A lower bound worked in full for H₂BNHNHBH₂, (4e, 4o)

The model geometry is planar C2h, with these bond lengths in Å: B1–N1, B2–N2 1.37; N1–N2 1.40; B1–H1, B2–H5 1.17; B1–H2, B2–H6 1.17; N1–H3, N2–H4 1.01. Angles: N2–N1–B1 126°, H3–N1–B1 124°, H1–B1–N1 118°, H2–B1–N1 119°. Dihedrals: B2–N2–N1–B1 180°, N2–N1–B1–H1 180°. H is the Coulomb Hamiltonian of 4 electrons in the 4 natural orbitals of a ¹Ag CASSCF/def2-SVP solution, with 13 inner orbitals (7 ag, 6 bu) kept full.

Orbitals (C2h labels; main atomic weights):
1 (au): π(N1–N2); N 2p 87%, B 2p 13%
2 (bg): mixed π; N 2p 71%, B 2p 28%
3 (bg): π*(B–N, N–N); B 2p 60%, N 2p 28%, non-valence 12%
4 (au): π*(B–N); B 2p 64%, N 2p 11%, non-valence 25%

With E_pq = Σ_σ a†_pσ a_qσ, and leaving out the constant energy of the nuclei and inner orbitals, H = Σ h_pq E_pq + ½ Σ (pq|rs)(E_pq E_rs − δ_qr E_ps). The integrals below, rounded to whole millihartrees (mEh), define this finite model, whose lower bounds say nothing about the continuum. Those not related to them by permutation symmetry are zero.
h₁₁ = −1728, h₂₂ = −1476, h₃₃ = −944, h₄₄ = −890, h₁₄ = −230, h₂₃ = −260
(11|11) = 456, (22|22) = 404, (33|33) = 365, (44|44) = 346, (11|22) = 422, (11|33) = 387, (11|44) = 376, (22|33) = 374, (22|44) = 363, (33|44) = 354
(12|12) = 141, (13|13) = 67, (14|14) = 67, (23|23) = 86, (24|24) = 60, (34|34) = 138
(11|14) = 97, (11|23) = 114, (12|13) = 65, (12|24) = 35, (12|34) = 127, (13|24) = 60, (13|34) = 47, (14|22) = 80, (14|23) = 75, (14|33) = 72, (14|44) = 62, (22|23) = 93, (23|33) = 77, (23|44) = 68, (24|34) = 16

Enclose its lowest singlet energy E by a trial state and a certificate short enough to check.

Energy bounds are rounded outwards (lower ones down, upper ones up), and floors on eigenvalues and the certificate's constant are rounded down. Gaps come from the printed energies.

The determinant Φ with occupations |2200⟩ has E₀ = 2h₁₁ + 2h₂₂ + (11|11) + (22|22) + 4(11|22) − 2(12|12) = −4142. These orthogonal functions have its spin:
E₃₂²Φ/2, with coupling to Φ (23|23) = 86, lies −2h₂₂ + 2h₃₃ − (22|22) + (33|33) − 4(11|22) + 4(11|33) + 2(12|12) − 2(13|13) = 1033 above it
E₃₂E₄₁Φ, with squared norm 4 and coupling to Φ −2(13|24) + 4(14|23) = 180
E₄₂²Φ/2, with coupling to Φ (24|24) = 60
E₃₁²Φ/2, with coupling to Φ (13|13) = 67
E₄₁²Φ/2, with coupling to Φ (14|14) = 67
On Φ and these, H − E₀ has the lower triangle [0; 86, 1033; 180, 46, 5320; 60, 138, −374, 1078; 67, 141, −374, 0, 1395; 67, 0, 46, 141, 138, 1492]. The coefficients 1, −0.07, −0.04, −0.06, −0.05, −0.03 give E ≤ −4142 − 21.9306/1.0183 ≤ −4163.53. Full CI, which is numerically exact, gives E ≤ −4175.698, so the correlation energy E₀ − E is 33.698 mEh.

On 4 electrons, H is a sum over pairs of K = (h + h′)/3 + v, where h and h′ act on the pair's two electrons and v is their repulsion. A singlet has on average 3 singlet and 3 triplet pairs. Each costs at least K's lowest eigenvalue for its spin (the D condition). The normalized pair 11 has 2×(−1728)/3 + 456 = −696.0, and 12 has (−1728 − 1476)/3 + 422 ± 141. Here are K's blocks, as rounded lower triangles, each with a floor on its eigenvalues that was proved by exact elimination.
Singlet 11, 14, 22, 23, 33, 44: [−696.0; 28.8, −429.7; 141.0, 49.5, −580.0; 91.9, 187.0, 9.0, −346.7; 67.0, 66.5, 86.0, −13.7, −264.3; 67.0, −20.7, 60.0, 22.6, 138.0, −247.3] ≥ −806.3
Singlet 12, 13, 24, 34: [−505.0; 92.3, −436.7; 38.3, 202.0, −365.7; 135.0, 42.3, −2.7, −119.3] ≥ −628.1
Triplet 12, 13, 24, 34: [−787.0; −37.7, −570.7; 31.7, 52.0, −485.7; −15.0, 51.7, −34.7, −395.3] ≥ −798.7
Triplet 14, 23: [−563.7; 67.0, −518.7] ≥ −611.9
So E ≥ −3×806.3 − 3×798.7 = −4815.0, a gap of 1897% of the correlation energy.

Holes give the Q condition. The full shell has the Fock elements F₁₁ = −1728 + 456 + 2×422 − 141 + 2×387 − 67 + 2×376 − 67 = 823, F₂₂ = −1476 + 404 + 2×422 − 141 + 2×374 − 86 + 2×363 − 60 = 959, F₃₃ = −944 + 365 + 2×387 − 67 + 2×374 − 86 + 2×354 − 138 = 1360, F₄₄ = −890 + 346 + 2×376 − 67 + 2×363 − 60 + 2×354 − 138 = 1377, F₁₄ = 151 and F₂₃ = 193, and the energy tr(h + F) = −519. Its 4 holes have −F for h and the same repulsion, and form 3 singlet and 3 triplet pairs.
Singlet 11, 14, 22, 23, 33, 44: [−92.7; 66.0, −290.3; 141.0, 49.5, −235.3; 91.9, 187.0, 40.5, −313.0; 67.0, 66.5, 86.0, 17.9, −541.7; 67.0, 16.5, 60.0, 22.6, 138.0, −572.0] ≥ −700.0
Singlet 12, 13, 24, 34: [−31.0; 114.7, −273.7; 64.7, 202.0, −355.7; 135.0, 68.7, 19.7, −420.3] ≥ −529.3
Triplet 12, 13, 24, 34: [−313.0; −15.3, −407.7; 5.3, 52.0, −475.7; −15.0, 25.3, −12.3, −696.3] ≥ −700.3
Triplet 14, 23: [−424.3; 67.0, −485.0] ≥ −528.3
So E ≥ −519 − 3×700.0 − 3×700.3 = −4719.9, a gap of 1615%.

Subtracting squares first does better. Let γ_pq = ⟨E_pq⟩ and Γ_pq,rs = Σ_στ ⟨a†_pσ a†_qτ a_sτ a_rσ⟩ = Γ_qp,sr = Γ_rs,pq in a real state, so that ⟨H⟩ = Σ h_pq γ_pq + ½ Σ (pr|qs) Γ_pq,rs. ‖B‖² is ⟨B†B⟩ summed over any spin components, P†_pq = a†_p↑a†_q↓ + a†_q↑a†_p↓ (one term if p = q), T†_pq creates a normalized triplet pair, and σ_pq = a†_p σ a_q with Pauli's matrices.
s₁ = ‖P†₁₂ + 0.64P†₁₃ + 0.31P†₂₄ + 0.13P†₃₄‖² = 3.0452 − 1.4096γ₁₁ − 1.0961γ₂₂ − 0.4265γ₃₃ − 0.113γ₄₄ − 0.7864γ₁₄ − 1.3606γ₂₃ + Γ₁₂,₁₂ + Γ₁₂,₂₁ + 0.4096Γ₁₃,₁₃ + 0.4096Γ₁₃,₃₁ + 0.0961Γ₂₄,₂₄ + 0.0961Γ₂₄,₄₂ + 0.0169Γ₃₄,₃₄ + 0.0169Γ₃₄,₄₃ + 1.28Γ₁₂,₁₃ + 0.62Γ₁₂,₂₄ + 1.28Γ₁₂,₃₁ + 0.26Γ₁₂,₃₄ + 0.62Γ₁₂,₄₂ + 0.26Γ₁₂,₄₃ + 0.3968Γ₁₃,₂₄ + 0.1664Γ₁₃,₃₄ + 0.3968Γ₁₃,₄₂ + 0.1664Γ₁₃,₄₃ + 0.0806Γ₂₄,₃₄ + 0.0806Γ₂₄,₄₃
s₂ = ‖P†₁₁ + 0.91P†₂₂ + 0.13P†₃₃ + 0.12P†₄₄‖² = 1.8594 − γ₁₁ − 0.8281γ₂₂ − 0.0169γ₃₃ − 0.0144γ₄₄ + 0.5Γ₁₁,₁₁ + 0.41405Γ₂₂,₂₂ + 0.00845Γ₃₃,₃₃ + 0.0072Γ₄₄,₄₄ + 0.91Γ₁₁,₂₂ + 0.13Γ₁₁,₃₃ + 0.12Γ₁₁,₄₄ + 0.1183Γ₂₂,₃₃ + 0.1092Γ₂₂,₄₄ + 0.0156Γ₃₃,₄₄
s₃ = ‖T†₁₃ + 0.69T†₂₄‖² = 4.4283 − 1.5γ₁₁ − 0.71415γ₂₂ − 1.5γ₃₃ − 0.71415γ₄₄ + 0.5Γ₁₃,₁₃ − 0.5Γ₁₃,₃₁ + 0.23805Γ₂₄,₂₄ − 0.23805Γ₂₄,₄₂ + 0.69Γ₁₃,₂₄ − 0.69Γ₁₃,₄₂
s₄ = ‖P†₁₃ − 0.75P†₁₂ + 0.39P†₂₄ − 0.08P†₃₄‖² = 3.442 − 1.5625γ₁₁ − 0.7146γ₂₂ − 1.0064γ₃₃ − 0.1585γ₄₄ + 0.745γ₁₄ + 1.5624γ₂₃ + 0.5625Γ₁₂,₁₂ + 0.5625Γ₁₂,₂₁ + Γ₁₃,₁₃ + Γ₁₃,₃₁ + 0.1521Γ₂₄,₂₄ + 0.1521Γ₂₄,₄₂ + 0.0064Γ₃₄,₃₄ + 0.0064Γ₃₄,₄₃ − 1.5Γ₁₂,₁₃ − 0.585Γ₁₂,₂₄ − 1.5Γ₁₂,₃₁ + 0.12Γ₁₂,₃₄ − 0.585Γ₁₂,₄₂ + 0.12Γ₁₂,₄₃ + 0.78Γ₁₃,₂₄ − 0.16Γ₁₃,₃₄ + 0.78Γ₁₃,₄₂ − 0.16Γ₁₃,₄₃ − 0.0624Γ₂₄,₃₄ − 0.0624Γ₂₄,₄₃
s₅ = ‖σ₁₂ + 0.99σ₃₄ + 0.96σ₄₃ + 0.47σ₂₁‖² = 0.6627γ₁₁ + 3γ₂₂ + 2.7648γ₃₃ + 2.9403γ₄₄ − 2.4418Γ₁₂,₁₂ − 1.2209Γ₁₂,₂₁ − 3.8034Γ₃₄,₃₄ − 1.9017Γ₃₄,₄₃ − 2.82Γ₁₁,₂₂ − 2.8506Γ₁₃,₂₄ − 5.7012Γ₁₃,₄₂ − 2.8824Γ₁₄,₂₃ − 5.7648Γ₁₄,₃₂ − 5.7024Γ₃₃,₄₄
s₆ = ‖P†₂₃ + 0.95P†₁₁ + 0.78P†₁₄ + 0.07P†₄₄‖² = 4.1242 − 1.5109γ₁₁ − γ₂₂ − γ₃₃ − 0.6133γ₄₄ − 1.5912γ₁₄ + 0.45125Γ₁₁,₁₁ + 0.6084Γ₁₄,₁₄ + 0.6084Γ₁₄,₄₁ + Γ₂₃,₂₃ + Γ₂₃,₃₂ + 0.00245Γ₄₄,₄₄ + 1.482Γ₁₁,₁₄ + 1.9Γ₁₁,₂₃ + 0.0665Γ₁₁,₄₄ + 1.56Γ₁₄,₂₃ + 1.56Γ₁₄,₃₂ + 0.1092Γ₁₄,₄₄ + 0.14Γ₂₃,₄₄
s₇ = ‖P†₂₃ + 0.83P†₂₂ + 0.75P†₁₄ + 0.09P†₃₃‖² = 3.822 − 0.5625γ₁₁ − 1.6889γ₂₂ − 1.0081γ₃₃ − 0.5625γ₄₄ − 1.84γ₂₃ + 0.5625Γ₁₄,₁₄ + 0.5625Γ₁₄,₄₁ + 0.34445Γ₂₂,₂₂ + Γ₂₃,₂₃ + Γ₂₃,₃₂ + 0.00405Γ₃₃,₃₃ + 1.245Γ₁₄,₂₂ + 1.5Γ₁₄,₂₃ + 1.5Γ₁₄,₃₂ + 0.135Γ₁₄,₃₃ + 1.66Γ₂₂,₂₃ + 0.0747Γ₂₂,₃₃ + 0.18Γ₂₃,₃₃
s₈ = ‖E₂₃ + 0.97E₁₄ + 0.16E₃₂ + 0.15E₄₁‖² = 0.0225γ₁₁ + 0.0256γ₂₂ + γ₃₃ + 0.9409γ₄₄ + 0.9634Γ₁₄,₄₁ + 1.0256Γ₂₃,₃₂ + 0.291Γ₁₁,₄₄ + 0.6104Γ₁₂,₄₃ + 1.988Γ₁₃,₄₂ + 0.32Γ₂₂,₃₃
s₉ = ‖E₁₃ + 0.84E₂₄ + 0.09E₄₂ + 0.08E₃₁‖² = 0.0064γ₁₁ + 0.0081γ₂₂ + γ₃₃ + 0.7056γ₄₄ + 1.0064Γ₁₃,₃₁ + 0.7137Γ₂₄,₄₂ + 0.16Γ₁₁,₃₃ + 0.3144Γ₁₂,₃₄ + 1.6944Γ₁₄,₃₂ + 0.1512Γ₂₂,₄₄
s₁₀ = ‖σ₁₃ + 0.8σ₂₄ − 0.12σ₄₂ − 0.1σ₃₁‖² = 0.03γ₁₁ + 0.0432γ₂₂ + 3γ₃₃ + 1.92γ₄₄ − 2.02Γ₁₃,₁₃ − 1.01Γ₁₃,₃₁ − 1.3088Γ₂₄,₂₄ − 0.6544Γ₂₄,₄₂ + 0.6Γ₁₁,₃₃ + 0.4Γ₁₂,₃₄ + 0.8Γ₁₂,₄₃ − 3.248Γ₁₄,₂₃ − 1.624Γ₁₄,₃₂ + 0.576Γ₂₂,₄₄

In ⟨H⟩ − 157.7s₁ − 179.1s₂ − 166.6s₃ − 52.6s₄ − 9s₅ − 66s₆ − 49s₇ − 78s₈ − 73s₉ − 9s₁₀, these coefficients change:
constant: −3.0452×157.7 − 1.8594×179.1 − 4.4283×166.6 − 3.442×52.6 − 4.1242×66 − 3.822×49 ≥ −2191.53
γ₁₁: −1728 + 1.4096×157.7 + 179.1 + 1.5×166.6 + 1.5625×52.6 − 0.6627×9 + 1.5109×66 + 0.5625×49 − 0.0225×78 − 0.0064×73 − 0.03×9 ≈ −875.69
γ₂₂: −1476 + 1.0961×157.7 + 0.8281×179.1 + 0.71415×166.6 + 0.7146×52.6 − 3×9 + 66 + 1.6889×49 − 0.0256×78 − 0.0081×73 − 0.0432×9 ≈ −879.49
γ₃₃: −944 + 0.4265×157.7 + 0.0169×179.1 + 1.5×166.6 + 1.0064×52.6 − 2.7648×9 + 66 + 1.0081×49 − 78 − 73 − 3×9 ≈ −658.36
γ₄₄: −890 + 0.113×157.7 + 0.0144×179.1 + 0.71415×166.6 + 0.1585×52.6 − 2.9403×9 + 0.6133×66 + 0.5625×49 − 0.9409×78 − 0.7056×73 − 1.92×9 ≈ −842.89
γ₁₄: −460 + 0.7864×157.7 − 0.745×52.6 + 1.5912×66 ≈ −270.15
γ₂₃: −520 + 1.3606×157.7 − 1.5624×52.6 + 1.84×49 ≈ −297.46
Γ₁₁,₁₁: 228 − 0.5×179.1 − 0.45125×66 ≈ 108.67
Γ₁₂,₁₂: 422 − 157.7 − 0.5625×52.6 + 2.4418×9 ≈ 256.69
Γ₁₂,₂₁: 141 − 157.7 − 0.5625×52.6 + 1.2209×9 ≈ −35.3
Γ₁₃,₁₃: 387 − 0.4096×157.7 − 0.5×166.6 − 52.6 + 2.02×9 ≈ 204.69
Γ₁₃,₃₁: 67 − 0.4096×157.7 + 0.5×166.6 − 52.6 − 1.0064×73 + 1.01×9 ≈ −31.27
Γ₁₄,₁₄: 376 − 0.6084×66 − 0.5625×49 ≈ 308.28
Γ₁₄,₄₁: 67 − 0.6084×66 − 0.5625×49 − 0.9634×78 ≈ −75.86
Γ₂₂,₂₂: 202 − 0.41405×179.1 − 0.34445×49 ≈ 110.97
Γ₂₃,₂₃: 374 − 66 − 49 = 259
Γ₂₃,₃₂: 86 − 66 − 49 − 1.0256×78 ≈ −109
Γ₂₄,₂₄: 363 − 0.0961×157.7 − 0.23805×166.6 − 0.1521×52.6 + 1.3088×9 ≈ 311.96
Γ₂₄,₄₂: 60 − 0.0961×157.7 + 0.23805×166.6 − 0.1521×52.6 − 0.7137×73 + 0.6544×9 ≈ 30.29
Γ₃₃,₃₃: 182.5 − 0.00845×179.1 − 0.00405×49 ≈ 180.79
Γ₃₄,₃₄: 354 − 0.0169×157.7 − 0.0064×52.6 + 3.8034×9 ≈ 385.23
Γ₃₄,₄₃: 138 − 0.0169×157.7 − 0.0064×52.6 + 1.9017×9 ≈ 152.11
Γ₄₄,₄₄: 173 − 0.0072×179.1 − 0.00245×66 ≈ 171.55
Γ₁₁,₁₄: 194 − 1.482×66 ≈ 96.19
Γ₁₁,₂₂: 141 − 0.91×179.1 + 2.82×9 ≈ 3.4
Γ₁₁,₂₃: 130 − 1.9×66 = 4.6
Γ₁₁,₃₃: 67 − 0.13×179.1 − 0.16×73 − 0.6×9 ≈ 26.64
Γ₁₁,₄₄: 67 − 0.12×179.1 − 0.0665×66 − 0.291×78 ≈ 18.42
Γ₁₂,₁₃: 228 − 1.28×157.7 + 1.5×52.6 ≈ 105.04
Γ₁₂,₂₄: 70 − 0.62×157.7 + 0.585×52.6 ≈ 3
Γ₁₂,₃₁: 130 − 1.28×157.7 + 1.5×52.6 ≈ 7.04
Γ₁₂,₃₄: 120 − 0.26×157.7 − 0.12×52.6 − 0.3144×73 − 0.4×9 ≈ 46.13
Γ₁₂,₄₂: 160 − 0.62×157.7 + 0.585×52.6 ≈ 93
Γ₁₂,₄₃: 150 − 0.26×157.7 − 0.12×52.6 − 0.6104×78 − 0.8×9 ≈ 47.87
Γ₁₃,₂₄: 254 − 0.3968×157.7 − 0.69×166.6 − 0.78×52.6 + 2.8506×9 ≈ 61.1
Γ₁₃,₃₄: 94 − 0.1664×157.7 + 0.16×52.6 ≈ 76.17
Γ₁₃,₄₂: 150 − 0.3968×157.7 + 0.69×166.6 − 0.78×52.6 + 5.7012×9 − 1.988×78 ≈ 57.6
Γ₁₃,₄₃: 144 − 0.1664×157.7 + 0.16×52.6 ≈ 126.17
Γ₁₄,₂₂: 70 − 1.245×49 ≈ 9
Γ₁₄,₂₃: 254 + 2.8824×9 − 1.56×66 − 1.5×49 + 3.248×9 ≈ 132.71
Γ₁₄,₃₂: 120 + 5.7648×9 − 1.56×66 − 1.5×49 − 1.6944×73 + 1.624×9 ≈ −113.65
Γ₁₄,₃₃: 94 − 0.135×49 ≈ 87.39
Γ₁₄,₄₄: 124 − 0.1092×66 ≈ 116.79
Γ₂₂,₂₃: 186 − 1.66×49 = 104.66
Γ₂₂,₃₃: 86 − 0.1183×179.1 − 0.0747×49 − 0.32×78 ≈ 36.19
Γ₂₂,₄₄: 60 − 0.1092×179.1 − 0.1512×73 − 0.576×9 ≈ 24.22
Γ₂₃,₃₃: 154 − 0.18×49 = 145.18
Γ₂₃,₄₄: 32 − 0.14×66 = 22.76
Γ₂₄,₃₄: 136 − 0.0806×157.7 + 0.0624×52.6 ≈ 126.57
Γ₂₄,₄₃: 32 − 0.0806×157.7 + 0.0624×52.6 ≈ 22.57
Γ₃₃,₄₄: 138 − 0.0156×179.1 + 5.7024×9 ≈ 186.53
Sharing each, unrounded, among its equal moments gives new integrals, and a new K.
Singlet 11, 14, 22, 23, 33, 44: [−366.46; 4.34, −340.44; 3.40, 6.36, −364.39; 3.25, 9.53, 3.89, −362.61; 26.64, 61.79, 36.19, 32.55, −77.33; 18.42, 18.91, 24.22, 16.09, 186.53, −218.83] ≥ −369.15
Singlet 12, 13, 24, 34: [−363.67; 6.47, −337.94; 2.97, 59.35, −231.87; 47.00, 56.15, 25.00, 36.93] ≥ −369.13
Triplet 12, 13, 24, 34: [−293.07; −0.58, −275.40; 0.03, 1.75, −292.45; −0.87, 20.03, 2.42, −267.30] ≥ −293.14
Triplet 14, 23: [−188.72; 123.18, −144.62] ≥ −291.81
So E ≥ −2191.53 − 3×369.15 − 3×293.14 = −4178.40, a gap of 8.0%, and with the short trial state −4178.40 ≤ E ≤ −4163.53.

What each square buys, with the weights optimized afresh each time:
square | E ≥ with those up to it | E ≥ with all but it
s₁ | −4491 | −4495
s₂ | −4348.0 | −4447
s₃ | −4272.2 | −4226.3
s₄ | −4256.7 | −4224.1
s₅ | −4241.9 | −4189.4
s₆ | −4223.7 | −4238.2
s₇ | −4207.8 | −4212.4
s₈ | −4197.3 | −4204.5
s₉ | −4181.8 | −4196.4
s₁₀ | −4178.1 | −4181.8

A semidefinite program over all squares of aa, a†a† and a†a (DQG) certifies −4175.760 (a gap of 0.18%, in 0.03 s). Adding T1 and T2′, the sums of two squares of cubic operators whose three-electron terms cancel, gives −4175.699 (exact but for rounding).